Kambe's coupling scheme for a Heisenberg magnet on a graph of six sites and 13 bonds

Site i has spin sᵢ and spin vector Sᵢ (ħ = 1). Find the lowest eigenvalue E₀, and the fields h at which the magnetization jumps when −hΣᵢ Sᵢᶻ is added, for
  (a) H = S₁·S₄ + S₁·S₅ + S₁·S₆ − 2S₂·S₃ + S₂·S₄ + S₂·S₅ + S₂·S₆ + S₃·S₄ + S₃·S₅ + S₃·S₆ + 5S₄·S₅ + 5S₄·S₆ − 2S₅·S₆, with spin 1 on sites 1, 4, 5 and 6; 1/2 on sites 2 and 3
  (b) H = 2S₁·S₄ + 2S₁·S₅ + 2S₁·S₆ + 3S₂·S₃ + 2S₂·S₄ + 2S₂·S₅ + 2S₂·S₆ + 2S₃·S₄ + 2S₃·S₅ + 2S₃·S₆ + S₄·S₅ + S₄·S₆ + 5S₅·S₆, with all spins 1
  (c) H = 3S₁·S₄ + 3S₁·S₅ + 3S₁·S₆ − 2S₂·S₃ + 3S₂·S₄ + 3S₂·S₅ + 3S₂·S₆ + 3S₃·S₄ + 3S₃·S₅ + 3S₃·S₆ + 2S₄·S₅ + 2S₄·S₆ + 4S₅·S₆, with all spins 1
  (d) H = S₁·S₄ + S₁·S₅ + S₁·S₆ + S₂·S₃ + S₂·S₄ + S₂·S₅ + S₂·S₆ + S₃·S₄ + S₃·S₅ + S₃·S₆ + 6S₄·S₅ + 6S₄·S₆ + S₅·S₆, with all spins 1

(a) Let A = S₂ + S₃, B = S₁ + A, C = S₅ + S₆, D = S₄ + C, S = B + D. Then
  H = −2S₂·S₃ − 2S₅·S₆ + 5S₄·C + B·D = −A² − (1/2)B² − (7/2)C² + 2D² + (1/2)S² + 1/2.
These squares commute, a group of spin p has the square p(p + 1), and only the triangle rule ties their spins. For each spin of each group, keep the least sum of the terms within it, with the spins of its two parts that reach it:
  For A, spin 0 gives 0; 1 gives −2
  For B, spin 0 from (1, 1) gives −2; 1 from (1, 1) gives −2 − 1 = −3; 2 from (1, 1) gives −2 − 3 = −5
  For C, spin 0 gives 0; 1 gives −7; 2 gives −21
  For D, spin 0 from (1, 1) gives −7; 1 from (1, 2) gives −21 + 4 = −17; 2 from (1, 2) gives −21 + 12 = −9; 3 from (1, 2) gives −21 + 24 = 3
  For S, spin 0 from (1, 1) gives −3 − 17 = −20; 1 from (2, 1) gives −5 − 17 + 1 = −21; 2 from (2, 1) gives −5 − 17 + 3 = −19; 3 from (2, 1) gives −5 − 17 + 6 = −16; 4 from (2, 2) gives −5 − 9 + 10 = −4; 5 from (2, 3) gives −5 + 3 + 15 = 13

So E₀ = −21 + 1/2 = −41/2, at total spin 1. Minimizing each square separately would give −51/2, 24% too low. The slopes of the lower convex hull of the last line are the fields: the magnetization jumps to 2 at h = 2, to 3 at h = 3, to 4 at h = 12 and to 5 at h = 17.

(b) With the same groups,
  H = 3S₂·S₃ + 5S₅·S₆ + S₄·C + 2B·D = (3/2)A² − B² + 2C² − (1/2)D² + S² − 17.
The least partial sums are
  For A, spin 0 gives 0; 1 gives 3; 2 gives 9
  For B, spin 0 from (1, 1) gives 3; 1 from (1, 0) gives −2; 2 from (1, 1) gives 3 − 6 = −3; 3 from (1, 2) gives 9 − 12 = −3
  For C, spin 0 gives 0; 1 gives 4; 2 gives 12
  For D, spin 0 from (1, 1) gives 4; 1 from (1, 0) gives −1; 2 from (1, 1) gives 4 − 3 = 1; 3 from (1, 2) gives 12 − 6 = 6
  For S, spin 0 from (1, 1) gives −2 − 1 = −3; 1 from (2, 1) gives −3 − 1 + 2 = −2; 2 from (2, 1) gives −3 − 1 + 6 = 2; 3 from (2, 1) gives −3 − 1 + 12 = 8; 4 from (3, 1) gives −3 − 1 + 20 = 16; 5 from (3, 2) gives −3 + 1 + 30 = 28; 6 from (3, 3) gives −3 + 6 + 42 = 45

So E₀ = −3 − 17 = −20, at total spin 0. Minimizing each square separately would give −35, 75% too low. The magnetization jumps to 1 at h = 1, to 2 at h = 4, to 3 at h = 6, to 4 at h = 8, to 5 at h = 12 and to 6 at h = 17.

(c) With the same groups,
  H = −2S₂·S₃ + 4S₅·S₆ + 2S₄·C + 3B·D = −A² − (3/2)B² + C² − (1/2)D² + (3/2)S² − 6.
The least partial sums are
  For A, spin 0 gives 0; 1 gives −2; 2 gives −6
  For B, spin 0 from (1, 1) gives −2; 1 from (1, 2) gives −6 − 3 = −9; 2 from (1, 2) gives −6 − 9 = −15; 3 from (1, 2) gives −6 − 18 = −24
  For C, spin 0 gives 0; 1 gives 2; 2 gives 6
  For D, spin 0 from (1, 1) gives 2; 1 from (1, 0) gives −1; 2 from (1, 1) gives 2 − 3 = −1; 3 from (1, 2) gives 6 − 6 = 0
  For S, spin 0 from (3, 3) gives −24; 1 from (3, 2) gives −24 − 1 + 3 = −22; 2 from (3, 1) gives −24 − 1 + 9 = −16; 3 from (3, 1) gives −24 − 1 + 18 = −7; 4 from (3, 1) gives −24 − 1 + 30 = 5; 5 from (3, 2) gives −24 − 1 + 45 = 20; 6 from (3, 3) gives −24 + 63 = 39

So E₀ = −24 − 6 = −30, at total spin 0. Minimizing each square separately would give −36, 20% too low. The magnetization jumps to 1 at h = 2, to 2 at h = 6, to 3 at h = 9, to 4 at h = 12, to 5 at h = 15 and to 6 at h = 19.

(d) With the same groups,
  H = S₂·S₃ + S₅·S₆ + 6S₄·C + B·D = (1/2)A² − (1/2)B² − (5/2)C² + (5/2)D² + (1/2)S² − 10.
The least partial sums are
  For A, spin 0 gives 0; 1 gives 1; 2 gives 3
  For B, spin 0 from (1, 1) gives 1; 1 from (1, 0) gives −1; 2 from (1, 1) gives 1 − 3 = −2; 3 from (1, 2) gives 3 − 6 = −3
  For C, spin 0 gives 0; 1 gives −5; 2 gives −15
  For D, spin 0 from (1, 1) gives −5; 1 from (1, 2) gives −15 + 5 = −10; 2 from (1, 2) gives −15 + 15 = 0; 3 from (1, 2) gives −15 + 30 = 15
  For S, spin 0 from (1, 1) gives −1 − 10 = −11; 1 from (2, 1) gives −2 − 10 + 1 = −11; 2 from (3, 1) gives −3 − 10 + 3 = −10; 3 from (3, 1) gives −3 − 10 + 6 = −7; 4 from (3, 1) gives −3 − 10 + 10 = −3; 5 from (3, 2) gives −3 + 15 = 12; 6 from (3, 3) gives −3 + 15 + 21 = 33

So E₀ = −11 − 10 = −21, at total spin 0 or 1. Minimizing each square separately would give −31, 48% too low. The magnetization jumps to 2 at h = 1, to 3 at h = 3, to 4 at h = 4, to 5 at h = 15 and to 6 at h = 21.